NO¹⁴⁺ at a bond length of 0.8, lowest π state: a moment bootstrap for the energy, and which identities to add

An electron moves around two fixed nuclei on the z axis: A, of charge 8, at z = −0.4, and B, of charge 7, at z = 0.4. Its distances are a from A and b from B. E is the lowest level with angular momentum 1 about the z axis. In atomic units, without the constant Coulomb energy between A and B,
  H = −∇²/2 + V, with V = −8/a − 7/b.
A large variational calculation gives E ≈ −16.78832 (computed), and the continuum for this symmetry starts at 0. The task is to prove a lower bound without a basis set.

The configurations are |a − b| ≤ 0.8 ≤ a + b. Let c = (a² + b² − 0.64)/(2ab), the cosine of the angle between the directions to A and B. The lowest state is unique and has no nodes beyond those that its symmetry forces, so it is χ times a function of a and b, where χ = x + iy. As ∇²χ = 0, ∇²(χf) = χΔf, where Δf = ∇²f + 2∇χ·∇f/χ. Then
  |∇a|² = 1, |∇b|² = 1, ∇a·∇b = c, Δa = 4/a, Δb = 4/b.

Let ψ be the lowest state, ⟨X⟩ the mean of X with weight |ψ|², and g = ∇ ln(ψ/χ). For any function f, ⟨f(H − E)⟩ = 0, which after integrating by parts reads
  ⟨f|g|²/2 + f(V − E) − Δf/4⟩ = 0.
For any vector field Y, integrating by parts gives
  ⟨Y·g + div Y/2⟩ = 0,
where div includes the weight |χ|², so that div(h∇v) = ∇h·∇v + hΔv. Here Y and ∇f must stay bounded near the charges, have no jumps, and grow at most like a power, so that no boundary term is left. The bootstrap keeps a few of these identities, forgets that they come from a wave function, and allows any probability distribution of the configuration and of g that satisfies them. The bound is the lowest energy of any allowed distribution. An identity that this distribution already satisfies can't improve it alone. One that it violates may not either, if other distributions tie with it. To prove a bound, add the identities with multipliers, so that f and Y become sums. Completing the square in g gives
  ⟨f(V − E) − Δf/4 + div Y/2 − |Y|²/(2f)⟩ ≤ 0, provided that f ≥ 0.
So if the function in these brackets is nowhere negative with E₀ in place of E, then (E − E₀)⟨f⟩ ≥ 0, and E ≥ E₀. “Proved” means that this was verified rigorously for all configurations by Bernstein subdivision. Proved bounds are rounded down, and the gaps and their percentages come from the bounds and E as printed. Limits are for ε → 0⁺, and a vanishing probability can still add to a mean that is large there. The distributions are rounded, so they meet even the kept identities only to within about 3% of their terms.

Each round scans a list of 22 simple identities for single additions, taking each f with its matching Y. It also looks for groups, by adding all the identities up to some degree and, if they gain, dropping the least useful in turn. It sets aside additions that gain too little, are numerically doubtful, or would bring more than 6 new identities or 17 in all. Of the rest it keeps the one with the largest estimate of ln(old gap/new gap)/(n + 1), even if another has a better bound. Here n is the number of identities added, and the gap is to the computed E. Any other additions shown are picked afterwards, and only if their bounds are worse and don't nearly tie. The tests on the distributions also come afterwards, and play no part in the choice.

Start with (1), (2) and (3):
  (1) f = 1: ⟨|g|²⟩/2 − 8⟨1/a⟩ − 7⟨1/b⟩ − E = 0.
  (2) Y = ∇a: ⟨∇a·g⟩ + 2⟨1/a⟩ = 0.
  (3) Y = ∇b: ⟨∇b·g⟩ + 2⟨1/b⟩ = 0.
With f = 1 and Y = 4∇a + 3.5∇b, E ≥ −28.2 is proved, which leaves a gap of 11 to the computed E.
The allowed distribution with the lowest energy is about this one (computed), which no wave function has:
  probability 1 at a = 0.5, b = 1.3 (on the axis, on the side of A), with g = −4∇a − 3.5∇b
  probability 3ε at a = 0.8 + ε, b = ε (at B), with g = −4∇a − 3.5∇b
  probability 1.8ε at a = ε, b = 0.8 + ε (at A), with g = −4∇a − 3.5∇b

Round 1. Some of the candidate identities, tested on this distribution with E = −28.2:
  (4) f = a²: ⟨a²|g|²⟩/2 − 5/2 − 7⟨a²/b⟩ − 8⟨a⟩ − E⟨a²⟩ = 0.
    Here the left side is 7.0 − 2.5 − 14.8 − 4.0 + 7.1 ≈ −7.2.
  (5) Y = a²∇a: ⟨a²∇a·g⟩ + 3⟨a⟩ = 0.
    Here the left side is −1.88 + 1.50 ≈ −0.38.
  (6) Y = a²∇b: ⟨a²∇b·g⟩ + 2⟨a²/b⟩ + ⟨ac⟩ = 0.
    Here the left side is −1.88 + 4.22 + 0.50 ≈ 2.84.
  (7) f = b: ⟨b|g|²⟩/2 − ⟨1/b⟩ − 7 − 8⟨b/a⟩ − E⟨b⟩ = 0.
    Here the left side is 36.6 − 3.8 − 7.0 − 32.3 + 36.7 ≈ 30.2.
  (8) Y = b∇a: ⟨b∇a·g⟩ + 2⟨b/a⟩ + ⟨c⟩/2 = 0.
    Here the left side is −9.75 + 8.08 + 0.50 ≈ −1.17.
  (9) Y = b∇b: ⟨b∇b·g⟩ + 5/2 = 0.
    Here the left side is −9.75 + 2.50 ≈ −7.25.
  (10) Y = a∇a: ⟨a∇a·g⟩ + 5/2 = 0.
    Here the left side is −3.75 + 2.50 ≈ −1.25.
  (11) Y = a∇b: ⟨a∇b·g⟩ + 2⟨a/b⟩ + ⟨c⟩/2 = 0.
    Here the left side is −3.75 + 5.57 + 0.50 ≈ 2.32.
  (12) f = a: ⟨a|g|²⟩/2 − ⟨1/a⟩ − 8 − 7⟨a/b⟩ − E⟨a⟩ = 0.
    Here the left side is 14.1 − 3.8 − 8.0 − 19.5 + 14.1 ≈ −3.1.
Adding identities to those kept so far would give (computed):
  (4), (5) and (6): E ≥ −19.1
  (7), (8) and (9): E ≥ −19.1
  (7), (10) and (11): E ≥ −17.5
  (10), (11) and (12): E ≥ −19.1
Keep (7), (10) and (11). Leaving one of them out would give, for example (computed):
  (7) and (10) alone: E ≥ −24.2
  (7) and (11) alone: no gain (meaning under about 1% of what is left to gain)
With f = 1 + 0.3b and Y = (6.1 − 4a)∇a + (4.9a − 0.236)∇b, E ≥ −17.52 is proved, which leaves a gap of 0.73.
The allowed distribution with the lowest energy is about this one (computed), which no wave function has:
  probability 0.462 at a = 0.402, b = 1.202 (on the axis, on the side of A), with g = −3.3∇a − 1.27∇b
  probability 0.33 at a = 1.02, b = 0.52 (on the side of B), with g = −1.75∇a − 4.12∇b
  probability 0.19 at a = 0.35, b = 0.45 (between A and B, on the side of A), with g = −4.14∇a − 1.3∇b
  probability 0.018 at a = 0.72, b = 0.08 (between A and B, on the side of B), with g = −3.14∇a − 3.21∇b

Round 2. Some of the candidate identities, tested on this distribution with E = −17.52:
  (9) as above.
    Here the left side is −3.19 + 2.50 ≈ −0.69.
  (8) as above.
    Here the left side is −3.53 + 3.59 + 0.23 ≈ 0.29.
  (12) as above.
    Here the left side is 7.1 − 2.0 − 8.0 − 7.8 + 10.5 ≈ −0.2.
Adding identities to those kept so far would give (computed):
  (9): E ≥ −17.34
  (8): E ≥ −17.17
  (12): no gain
Keep (8). With f = 1 + 0.89b and Y = (4.37 − 3.7a + 4b)∇a + (1.015 + 4.7a)∇b, E ≥ −17.18 is proved, which leaves a gap of 0.39.
The allowed distribution with the lowest energy is about this one (computed), which no wave function has:
  probability 0.434 at a = 0.935, b = 0.502 (on the side of B), with g = −2.02∇a − 3.74∇b
  probability 0.32 at a = 0.378, b = 1.178 (on the axis, on the side of A), with g = −3.75∇a − 1.36∇b
  probability 0.23 at a = 0.47, b = 0.33 (between A and B, on the side of B), with g = −3.05∇a − 2.49∇b
  probability 0.016 at a = 2.1, b = 1.3 (on the axis, on the side of B), with g = −0.83∇a − 5.05∇b

Round 3. Some of the candidate identities, tested on this distribution with E = −17.18:
  (12) as above.
    Here the left side is 7.4 − 1.8 − 8.0 − 8.9 + 11.5 ≈ 0.2.
  (9) as above.
    Here the left side is −3.05 + 2.50 ≈ −0.55.
Adding identities to those kept so far would give (computed):
  (12): E ≥ −17.15
  (9): E ≥ −17.07
Keep (9). With f = 1 + 0.582b and Y = (3.15 − 2.6a + 4b)∇a + (2.1 + 3a − b)∇b, E ≥ −17.08 is proved, which leaves a gap of 0.29.
The allowed distribution with the lowest energy is about this one (computed), which no wave function has:
  probability 0.53 at a = 0.82, b = 0.433 (on the side of B), with g = −2.2∇a − 3.3∇b
  probability 0.47 at a = 0.385, b = 0.868 (on the side of A), with g = −3.73∇a − 1.59∇b
  probability 0.058ε at a = 1/ε + 0.8, b = 1/ε (far away, on the axis, on the side of B), with g = −2.41∇a − 3.44∇b

Round 4. Some of the candidate identities, tested on this distribution with E = −17.08:
  (13) f = b²: ⟨b²|g|²⟩/2 − 5/2 − 8⟨b²/a⟩ − 7⟨b⟩ − E⟨b²⟩ = 0.
    Here the left side tends to +∞.
  (14) Y = b²∇a: ⟨b²∇a·g⟩ + 2⟨b²/a⟩ + ⟨bc⟩ = 0.
    Here the left side tends to −∞.
  (15) Y = b²∇b: ⟨b²∇b·g⟩ + 3⟨b⟩ = 0.
    Here the left side tends to −∞.
  (12) as above.
    Here the left side is 7.3 − 1.9 − 8.0 − 8.5 + 11.5 ≈ 0.4.
  (4) as above.
    Here the left side tends to +∞.
  (5) as above.
    Here the left side tends to −∞.
  (6) as above.
    Here the left side tends to −∞.
Adding identities to those kept so far would give (computed):
  (13), (14) and (15): E ≥ −16.934
  (12): E ≥ −17.032
  (4), (5) and (6): E ≥ −16.958
Keep (13), (14) and (15). Leaving one of them out would give, for example (computed):
  (13) and (14) alone: E ≥ −16.978
With f = 1 − 0.376b + 0.37b² and Y = (1.644 − 1.08a + 2.6b + 0.3b²)∇a + (2.796 + a − 3b + 1.2b²)∇b, E ≥ −16.939 is proved, which leaves a gap of 0.15.
The allowed distribution with the lowest energy is about this one (computed), which no wave function has:
  probability 0.323 at a = 0.354, b = 0.744 (on the side of A), with g = −3.63∇a − 1.71∇b
  probability 0.29 at a = 0.505, b = 0.949 (on the side of A), with g = −3.93∇a − 1.57∇b
  probability 0.27 at a = 0.79, b = 0.35 (on the side of B), with g = −1.9∇a − 2.94∇b
  probability 0.079 at a = 1.72, b = 0.92 (on the axis, on the side of B), with g = −2.51∇a − 2.87∇b
  probability 0.038 at a = 0.6, b = 1.4 (on the axis, on the side of A), with g = −4.36∇a − 1.3∇b

Round 5. Some of the candidate identities, tested on this distribution with E = −16.939:
  (5) as above.
    Here the left side is −2.26 + 1.90 ≈ −0.36.
  (16) Y = ab∇b: ⟨ab∇b·g⟩ + 5⟨a⟩/2 + ⟨bc⟩/2 = 0.
    Here the left side is −1.78 + 1.58 + 0.15 ≈ −0.05.
  (6) as above.
    Here the left side is −2.24 + 1.76 + 0.29 ≈ −0.19.
  (12) as above.
    Here the left side is 6.6 − 1.9 − 8.0 − 7.6 + 10.7 ≈ −0.2.
Adding identities to those kept so far would give (computed):
  (5): E ≥ −16.902
  (16): E ≥ −16.926
  (6): E ≥ −16.917
  (12): E ≥ −16.916
Keep (5). With f = 1 − 0.27b + 0.41b² and Y = (2.18 − 1.19a + 2b − 0.2a² + 0.9b²)∇a + (2.258 + 1.6a − 2.1b + 0.9b²)∇b, E ≥ −16.906 is proved, which leaves a gap of 0.12.
The allowed distribution with the lowest energy is about this one (computed), which no wave function has:
  probability 0.31 at a = 0.55, b = 1.07 (on the side of A), with g = −3.93∇a − 1.63∇b
  probability 0.28 at a = 0.3, b = 0.69 (on the side of A), with g = −3.58∇a − 1.7∇b
  probability 0.23 at a = 0.8, b = 0.34 (on the side of B), with g = −1.97∇a − 3.06∇b
  probability 0.18 at a = 1.1, b = 0.7 (on the side of B), with g = −2.44∇a − 2.95∇b

Round 6. Some of the candidate identities, tested on this distribution with E = −16.906:
  (12) as above.
    Here the left side is 6.7 − 1.9 − 8.0 − 7.7 + 10.8 ≈ −0.1.
  (4) as above.
    Here the left side is 5.27 − 2.50 − 6.08 − 5.09 + 8.18 ≈ −0.22.
  (6) as above.
    Here the left side is −1.95 + 1.74 + 0.28 ≈ 0.07.
  (16) as above.
    Here the left side is −1.71 + 1.59 + 0.15 ≈ 0.03.
Adding identities to those kept so far would give (computed):
  (4), (6) and (12): E ≥ −16.851
  (16): E ≥ −16.898
  (6): E ≥ −16.884
  (12): E ≥ −16.890
Keep (4), (6) and (12). Leaving one of them out would give, for example (computed):
  (4) and (12) alone: E ≥ −16.868
  (6) and (12) alone: E ≥ −16.884
With f = 1 − 0.55a − 0.295b + 0.36a² + 0.284b² and Y = (2.3885 − 2.33a + b + 0.9a² + 0.5b²)∇a + (1.877 + 0.43a − 1.72b + 0.7a² + 0.73b²)∇b, E ≥ −16.853 is proved, which leaves a gap of 0.065.
One more round was tried, but did not end in a better proved bound.

With 15 identities, the gap is 0.57% of the first one, and 0.39% of the binding energy.